The magnetization curve of the spin-(1, ½, 1) Heisenberg trimerized chain

Each cell n ∈ ℤ has spins aₙ, bₙ and cₙ of lengths 1, ½ and 1 (ħ = 1), and

H = H₀ − h Sᶻ_total, with H₀ = Σₙ [aₙ·bₙ + bₙ·cₙ + 0.75 cₙ·aₙ₊₁].

Bound M, the ground state's Sᶻ per cell, for h ≥ 0.

Bounds on energies, M and h are rounded outwards (lower ones down, upper ones up). Widths come from the printed bounds.

Let e(h) be the ground-state energy per cell. At h = 2.25, the translates of

K = 0.5 a₁·b₁ + 0.5 a₂·b₂ + b₁·c₁ + 0.75 c₁·a₂ − 0.4 aᶻ₁ − 1.85 aᶻ₂ − 1.5 bᶻ₁ − 0.75 bᶻ₂ − 2.25 cᶻ₁

add up to H. The lowest sectors of K begin at −4.049 for total Sᶻ = 1 (22 states), −4.425 for 2 (13), −4.472 for 3 (5) and −3.875 for 4 (1). So e(2.25) ≥ −4.472.

Below, L ≤ e comes in the same way from clusters of up to eight spins, with optimized weights. These are separate certificates, which are not printed, and L(2.25) = −4.4003 improves on the bound from K. A matrix-product state with ⟨H₀⟩ ≤ ε and magnetization m (both rounded safely) gives e ≤ U = ε − hm, rounded up. Reversing all spins shows that M ≥ 0 for h > 0. A ground state at h is a trial state at h′, so (h′ − h)M ≤ U(h) − L(h′), and the best h′ on each side gives the last column. A cluster certificate proves M = 2.5 for h > 3.001.

h | ε | m | U | L | proved M
0 | −2.5851 | 0 | −2.5851 | −2.628 | within ±0.18
0.25 | −2.5728 | 0.093 | −2.596 | −2.635 | 0 to 0.32
0.5 | −2.521 | 0.2282 | −2.6351 | −2.674 | 0.01 to 0.48
0.75 | −2.3924 | 0.4308 | −2.7155 | −2.754 | 0.16 to 0.70
1 | −2.2102 | 0.6362 | −2.8464 | −2.889 | 0.36 to 0.93
1.25 | −1.8926 | 0.9184 | −3.0406 | −3.077 | 0.60 to 1.19
1.5 | −1.5154 | 1.193 | −3.3049 | −3.337 | 0.91 to 1.44
1.75 | −1.0177 | 1.5 | −3.6427 | −3.663 | 1.22 to 1.52
2 | −1.0177 | 1.5 | −4.0177 | −4.0253 | 1.41 to 1.54
2.25 | −1.0177 | 1.5 | −4.3927 | −4.4003 | 1.46 to 1.59
2.5 | −0.6799 | 1.6367 | −4.7716 | −4.788 | 1.49 to 1.85
2.75 | 0.0954 | 1.9326 | −5.2192 | −5.233 | 1.72 to 2.13
3 | 1.75001 | 2.5 | −5.74999 | −5.75001 | 2.06 to 2.5
3.25 | 1.75 | 2.5 | −6.375 | −6.375 | 2.5

The trial energy −1.0177 − 1.5h exceeds L(1.75) by at most 0.0203 and L(2.5) by at most 0.0203, so 1.5 − 0.0203/(h − 1.75) ≤ M ≤ 1.5 + 0.0203/(2.5 − h) in between. For 1.875 ≤ h ≤ 2.125, this keeps M within 1.33 to 1.56, where 3/2 is 3/5 of saturation. The trial state at h = 1.75 has, averaged over n, ⟨aᶻₙ⟩ = 0.798, ⟨bᶻₙ⟩ = −0.096, ⟨cᶻₙ⟩ = 0.798, ⟨aₙ·bₙ⟩ = −0.644, ⟨bₙ·cₙ⟩ = −0.644 and ⟨cₙ·aₙ₊₁⟩ = 0.361.

At h = 2, the rows 1.75 and 2.25 give (−3.663 + 4.0177)/0.25 ≤ M ≤ (−4.0177 + 4.4003)/0.25. That interval depends on the cluster (a run of sites in the order a₁, b₁, c₁, a₂, …) as follows.

best of up to three clusters of each length, by the sum of both L | L(1.75) | L(2.25) | M(2) | width, as a part of saturation | time
a₁…a₂ | −3.748 | −4.497 | 1.07 to 1.92 | 34% | 0.07 s
c₁…a₃ | −3.705 | −4.434 | 1.25 to 1.67 | 17% | 0.1 s
b₁…a₃ | −3.684 | −4.424 | 1.33 to 1.63 | 12% | 0.2 s
a₁…a₃ | −3.666 | −4.409 | 1.40 to 1.57 | 6.8% | 0.5 s
first table (up to 8 spins) | −3.663 | −4.4003 | 1.41 to 1.54 | 5.2% | 0.8 s

The rounded table can't prove an exactly flat plateau, but it limits how wide one can be. A state of magnetization M has ⟨H₀⟩ ≥ L + hM for every row of the first table. To be a ground state it must lie at or below every trial energy, which is possible only between the fields listed here for chosen values of M.

M | ⟨H₀⟩ ≥ | lowest h | highest h
1/2 | −2.379 | (−2.379 + 2.521)/(0.5 − 0.2282) ≥ 0.52 | (−1.8926 + 2.379)/(0.9184 − 0.5) ≤ 1.17
3/2 | −1.0253 | (−1.0253 + 1.5154)/(1.5 − 1.193) ≥ 1.59 | (−0.6799 + 1.0253)/(1.6367 − 1.5) ≤ 2.53